Bazley's bounds for two particles on a 3-sphere, with inverse-quartic repulsion

Two spin-½ fermions on the surface of a 3-sphere in ℝ⁴ have H = −½(∇₁² + ∇₂²) + V, with V = 10/r⁴ along the chord r, for unit radius. E is the lowest level of symmetry ³D°, whose states are functions of r times (x₁y₂ − x₂y₁)(z₁ + z₂) + (x₁z₂ − x₂z₁)(y₁ + y₂).

Bounds are rounded outwards (lower ones down, upper ones up). Gaps come from the printed numbers.

Write the state as f(r) times the free state with orbital momenta 1 and 2. On f, H = 11/2 + K + V, and means ⟨…⟩ have the weight r⁴(4 − r²)^(5/2) on [0, 2]. Here Krᵏ = ¼k(k + 10) rᵏ − k(k + 3) rᵏ⁻², so Kr² = −10 + 6r². ⟨Krᵏ⟩ = 0 gives ⟨r⁻⁴⟩ = 5/3, ⟨r⁻²⟩ = 5/6, ⟨r²⟩ = 5/3, ⟨r⁴⟩ = 10/3, ⟨r⁶⟩ = 15/2 and ⟨r⁸⟩ = 55/3.

K has eigenfunctions f₀ = 1 and f₁ = 1 − (3/5)r², at 0 and 6, and ⟨f₁²⟩ = ⟨1 − (6/5)r² + (9/25)r⁴⟩ = 1 − 2 + 6/5 = 1/5. If P projects on the first n, Schwarz's inequality gives Bazley's V ≥ P(PV⁻¹P)⁻¹P. K plus this smaller operator is an n × n matrix with all other levels untouched, so its levels are lower bounds. V⁻¹ = r⁴/10 needs
⟨f₀|r⁴|f₀⟩ = ⟨r⁴⟩ = 10/3
⟨f₀|r⁴|f₁⟩ = ⟨r⁴ − (3/5)r⁶⟩ = 10/3 − 9/2 = −7/6
⟨f₁|r⁴|f₁⟩ = ⟨r⁴ − (6/5)r⁶ + (9/25)r⁸⟩ = 10/3 − 9 + 33/5 = 14/15.
Normalized, V⁻¹ ≈ [[0.3333, −0.2609], [−0.2609, 0.4667]], which is inverted before rounding.
n = 1 gives the level 10/(10/3) ≈ 3.000 < 6, so E − 11/2 ≥ 3.000.
For n = 2, inverting and adding K gives [[5.3333, 2.9814], [2.9814, 9.8095]], with lowest eigenvalue 7.5714 − √(2.2381² + 2.9814²) ≈ 3.843 < 14, so E − 11/2 ≥ 3.843.

From above, ⟨1/r⁴ − (3/5)/r²⟩ = 5/3 − 1/2 = 7/6 and ⟨1/r⁴ − (6/5)/r² + 9/25⟩ = 5/3 − 1 + 9/25 = 77/75 give the Ritz matrix [[16.6667, 26.0875], [26.0875, 57.3333]], with lowest eigenvalue 37 − √(20.3333² + 26.0875²) ≈ 3.924. Here are the bounds on E − 11/2, with gaps relative to V's shift of this level, about 3.87.
n | lower | upper | gap
1 | 3.000 | 16.667 | 353%
2 | 3.843 | 3.925 | 2.1%
4 | 3.859 | 3.883 | 0.62%
8 | 3.86607 | 3.86625 | 0.0047%
16 | 3.86618280 | 3.86618375 | 2.5×10⁻⁵%
32 | 3.86618356272 | 3.86618356297 | 6.5×10⁻⁹%
Altogether 9.36618356272 ≤ E ≤ 9.36618356297.